Ground state of a quantum tree with five Dirichlet ends

The wires are AB, DE, DF, GI, GJ, JM, KL, HO, MO of length 1; BC, BD, EG, EH, HK, JO, KO, MO of length 2. On each, the Hamiltonian is −d²/dx². At an end marked O, ψ = 0. At the vertices A to M, ψ is continuous and its outgoing slopes add up to zero. Bound the lowest level λ₁.

Bounds are rounded outwards (lower ones down, upper ones up), and the tabulated energies are rounded up. Gaps come from the printed bounds.

The total length is 25, and cutting AB, BC, BD, DE, DF, GI or KL would isolate a part from O, so rearrangement onto an interval with one free end gives λ₁ ≥ π²/2500 ≥ 0.00394.

The torsion function w solves −w″ = 1. Its vertex values, named after the vertices, obey Σ(own − neighbour's)/ℓ = Σℓ/2, summed over a vertex's wires, of lengths ℓ:

2A − 2B = 1
−2A + 4B − C − D = 5
−B + C = 2
−B + 5D − 2E − 2F = 4
−2D + 4E − G − H = 5
−2D + 2F = 1
−E + 5G − 2I − 2J = 4
−E + 4H − K = 5
−2G + 2I = 1
−2G + 5J − 2M = 4
−H + 4K − 2L = 5
−2K + 2L = 1
−2J + 5M = 4

So (A, B, C, D, E, F, G, H, I, J, K, L, M) = (8512, 8389, 8881, 6421, 4822, 6544, 3276, 1940, 3399, 1888, 1708, 1831, 952)/246.

wire | ℓ | w, with x from the first end | maximum | ∫w | ∫w²
AB | 1 | 4256/123 − x²/2 | 34.60 at A | 34.43 | 1185.79
BC | 2 | 8389/246 + 2x − x²/2 | 36.102 at C | 70.87 | 2511.98
BD | 2 | 8389/246 − 3x − x²/2 | 34.10 at B | 60.87 | 1863.28
DE | 1 | 6421/246 − 6x − x²/2 | 26.10 at D | 22.93 | 529.53
DF | 1 | 6421/246 + x − x²/2 | 26.60 at F | 26.43 | 698.83
EG | 2 | 2411/123 − 527x/246 − x²/2 | 19.60 at E | 1377/41 | 570.62
EH | 2 | 2411/123 − 1195x/246 − x²/2 | 19.60 at E | 28.15 | 419.26
GI | 1 | 546/41 + x − x²/2 | 13.82 at I | 13.65 | 186.36
GJ | 1 | 546/41 − 1265x/246 − x²/2 | 546/41 at G | 10.58 | 114.58
HK | 2 | 970/123 + 65x/123 − x²/2 | 8.026 at x = 65/123 | 15.50 | 120.25
JM | 1 | 944/123 − 271x/82 − x²/2 | 7.675 at J | 5.86 | 35.50
KL | 1 | 854/123 + x − x²/2 | 7.443 at L | 7.28 | 52.97
HO | 1 | 970/123 − 1817x/246 − x²/2 | 7.886 at H | 4.03 | 21.40
JO | 2 | 944/123 − 349x/123 − x²/2 | 7.675 at J | 342/41 | 44.65
KO | 2 | 854/123 − 304x/123 − x²/2 | 6.943 at K | 312/41 | 37.03
MO | 2 | 476/123 − 115x/123 − x²/2 | 3.870 at M | 186/41 | 12.83
MO | 1 | 476/123 − 829x/246 − x²/2 | 3.870 at M | 2.02 | 5.32

For a positive function, the least value of −w″/w is a lower bound (Barta), so λ₁ ≥ 1/max w ≥ 0.02769. As a trial state, w gives λ₁ ≤ ∫w/∫w² ≈ 356.67/8410.2, at most 0.04241.

A bound on λ₂ comes from the trace of the Green function. Between vertices it is the inverse R of the conductance matrix, and 369R has the lower triangle

A: 2078
B: 1709 1709
C: 1709 1709 2447
D: 971 971 971 971
E: 602 602 602 602 602
F: 971 971 971 971 602 1340
G: 294 294 294 294 294 294 504
H: 172 172 172 172 172 172 84 260
I: 294 294 294 294 294 294 504 84 873
J: 140 140 140 140 140 140 240 40 240 290
K: 86 86 86 86 86 86 42 130 42 20 434
L: 86 86 86 86 86 86 42 130 42 20 434 803
M: 56 56 56 56 56 56 96 16 96 116 8 8 194

Setting ψ = 0 at all vertices lowers no level, and reduces Σ1/λₙ by T = Σℓ(Rᵤᵤ + Rᵤᵥ + Rᵥᵥ)/3 = (5496 + 11730 + 7302 + 2175 + 3282 + 2800 + 2068 + 1881 + 1034 + 1648 + 600 + 1671 + 260 + 580 + 868 + 388 + 194)/1107 = 14659/369. It leaves the lowest levels π²/4 and π²/4. So 1/λ₁ ≤ T + 4/π², or λ₁ ≥ 0.02491, and 1/λ₂ ≤ T + 8/π² − 1/0.04241, or λ₂ ≥ 0.0589.

The energy of w is 356.67/8410.2 ≈ 0.04241, and its variance is 25/8410.2 − 0.04241² ≈ 0.001174. Temple's bound is 0.04241 − 0.001174/(0.0589 − 0.04241), which leaves nothing. Each further step solves −v″ = w and replaces w by v. The table gives its energy and variance, and Temple's bound both with λ₂ ≥ 0.0589 and with λ₂ ≥ 0.202, which an exact count of levels proves.

step | upper | variance | lower, with 0.0589 | with 0.202 | smaller gap/upper | time so far
1 | 0.04241 | 0.001174 | no bound | 0.03505 | 17% | <1 ms
2 | 0.038524 | 2.15×10⁻⁵ | 0.03746 | 0.03839 | 0.35% | 2 ms
3 | 0.03840443 | 7.14×10⁻⁷ | 0.0383695 | 0.0384000 | 0.012% | 5 ms
4 | 0.038400299 | 2.5×10⁻⁸ | 0.03839907 | 0.03840014 | 0.00041% | 8 ms